Local energies of the spin-½ XYZ J₁–J₂ chain with a field along x

Each site n ∈ ℤ has a spin Sₙ of length ½ (ħ = 1), and

H = Σₙ [−SˣₙSˣₙ₊₁ − 0.75 SʸₙSʸₙ₊₁ + 0.5 SᶻₙSᶻₙ₊₁ − 0.25 (SˣₙSˣₙ₊₂ + Sˣₙ) − 0.1875 SʸₙSʸₙ₊₂ + 0.125 SᶻₙSᶻₙ₊₂].

Bound the ground-state energy per site, e, by Barta's inequality with Jastrow functions.

Bounds are rounded outwards (lower ones down, upper ones and ⟨H⟩ up), but a fraction's decimal after ≈ is rounded to the nearest. Gaps come from the printed bounds.

No off-diagonal element in the z basis is positive. The ground state is then nonnegative, so for any ψ > 0, e is an average of the local energy Hψ/ψ per site over configurations, and at least its minimum.

For ψ = 1 the local energy is −3/64 on the repeated pattern ↑, −43/64 on ↑↓, −109/192 on ↑↑↓, −0.4375 on ↑↑↑↓ and −33/64 on ↑↑↓↓, and a search of all patterns finds nothing lower than −43/64 ≈ −0.6719.

For ψ = Πₙ u^(2 SᶻₙSᶻₙ₊₁), lowering Sᶻₙ and lowering Sᶻₙ₊₁ multiplies ψ by u^(−2Sᶻₙ₋₁ − 2Sᶻₙ₊₂); lowering Sᶻₙ and raising Sᶻₙ₊₁, by u^(−2Sᶻₙ₋₁ + 2Sᶻₙ₊₂); lowering Sᶻₙ and lowering Sᶻₙ₊₂, by u^(−2Sᶻₙ₋₁ − 4Sᶻₙ₊₁ − 2Sᶻₙ₊₃); lowering Sᶻₙ and raising Sᶻₙ₊₂, by u^(−2Sᶻₙ₋₁ + 2Sᶻₙ₊₃); lowering Sᶻₙ, by u^(−2Sᶻₙ₋₁ − 2Sᶻₙ₊₁) (with the values before the move).

pattern | local energy | at u = 9/10
↑ | 0.15625 − (1/64)u⁻⁴ − 0.1875u⁻² | −0.0990
↑↓ | −0.09375 − 0.5625u² − (1/64)u⁴ | −0.5596
↑↑↓ | −83/192 − (13/96)u² | −0.5420
↑↑↑↓ | −0.375 − 0.03125(u⁻² + u²) | −0.4389
↑↑↓↓ | −17/64 − 0.21875u⁻² − 0.03125u² | −0.5610

Each piece of the local energy depends on at most five consecutive spins, so a configuration is a path through overlapping words, and the lowest is a cycle. The table shows a few, including the lowest from a search of them all, the pattern ↑↑↓↓, so e ≥ −0.5610.

For ψ = Πₙ u^(2 SᶻₙSᶻₙ₊₁) v^(2 SᶻₙSᶻₙ₊₂), lowering Sᶻₙ and lowering Sᶻₙ₊₁ multiplies ψ by u^(−2Sᶻₙ₋₁ − 2Sᶻₙ₊₂) v^(−2Sᶻₙ₋₂ − 2Sᶻₙ₋₁ − 2Sᶻₙ₊₂ − 2Sᶻₙ₊₃); lowering Sᶻₙ and raising Sᶻₙ₊₁, by u^(−2Sᶻₙ₋₁ + 2Sᶻₙ₊₂) v^(−2Sᶻₙ₋₂ + 2Sᶻₙ₋₁ − 2Sᶻₙ₊₂ + 2Sᶻₙ₊₃); lowering Sᶻₙ and lowering Sᶻₙ₊₂, by u^(−2Sᶻₙ₋₁ − 4Sᶻₙ₊₁ − 2Sᶻₙ₊₃) v^(−2Sᶻₙ₋₂ − 2Sᶻₙ₊₄); lowering Sᶻₙ and raising Sᶻₙ₊₂, by u^(−2Sᶻₙ₋₁ + 2Sᶻₙ₊₃) v^(−2Sᶻₙ₋₂ + 2Sᶻₙ₊₄); lowering Sᶻₙ, by u^(−2Sᶻₙ₋₁ − 2Sᶻₙ₊₁) v^(−2Sᶻₙ₋₂ − 2Sᶻₙ₊₂).

pattern | local energy | at u = 13/17, v = 13/14
↑ | 0.15625 − (1/64)u⁻⁴v⁻² − 0.0625u⁻²v⁻⁴ − 0.125u⁻²v⁻² | −0.2884
↑↓ | −0.09375 − 0.4375u²v⁻⁴ − 0.125u²v⁻² − (1/64)u⁴v⁻² | −0.52884
↑↑↓ | −13/96 − (19/64)v² − 0.09375u² − (1/24)u²v² | −0.4672
↑↑↑↓ | −0.25 − 0.03125(u⁻²v² + u²v²) − (9/128)v⁻² − (7/128)v² | −0.4405
↑↑↓↓ | −0.03125 − 0.21875u⁻²v⁴ − (15/64)v² − 0.03125u²v⁴ | −0.5250
↑↑↑↓↓↓ | −5/96 − 0.21875u⁻² − (1/24)u⁻²v² − (3/64)v² | −0.5280

With words of seven spins, the search finds no cycle below the pattern ↑↓, so e ≥ −0.5289.

A matrix-product state of bond dimension 16 gives e ≤ −0.4886. Each row below optimizes one factor for every product of z components of its type and of even degree. The factors printed above were simplified, so a row of the same type can do better. A gap is the distance to −0.4886 as a fraction of |e| ≈ 0.4886.

products | factors | e ≥ | gap | some lowest patterns | ⟨H⟩ in ψ | time
pairs, distance ≤ 1 | 1 | −0.561 | 15% | ↑↓, ↑↑↓↓ | −0.464 | 0.01 s
pairs, distance ≤ 2 | 2 | −0.528 | 8.1% | ↑↓, ↑↑↓↓, ↑↑↑↓↓↓ | −0.4852 | 0.01 s
pairs, distance ≤ 3 | 3 | −0.507 | 3.8% | ↑↓, ↑↑↑↓↓↓, ↑↑↓↑↓↓ | −0.4874 | 0.03 s
pairs, distance ≤ 4 | 4 | −0.503 | 2.9% | ↑, ↑↓, ↑↑↓↓ | −0.48805 | 0.03 s
pairs, distance ≤ 5 | 5 | −0.502 | 2.7% | ↑, ↑↓, ↑↑↓↓ | −0.48800 | 0.1 s
pairs, distance ≤ 6 | 6 | −0.501 | 2.5% | ↑, ↑↓, ↑↑↓↓ | not computed | 0.5 s
degree ≤ 4, distance ≤ 5 | 15 | −0.4938 | 1.1% | ↑, ↑↓, ↑↑↓↓ | −0.48858 | 0.3 s
degree ≤ 4, distance ≤ 6 | 26 | −0.4915 | 0.59% | ↑↓, ↑↑↓↓, ↑↑↑↑↑↓ | not computed | 3 s

So local energies and that state give −0.4915 ≤ e ≤ −0.4886. The lower bound comes from the optimized factors of the row “degree ≤ 4, distance ≤ 6”, by a separate certificate that is not printed. For comparison, locally translation-invariant density matrices on six spins give e ≥ −0.4898 (0.1 s), a gap of 0.0012, which is 2.4 times narrower than the 0.0029 of local energies. Altogether, with those density matrices, −0.4898 ≤ e ≤ −0.4886.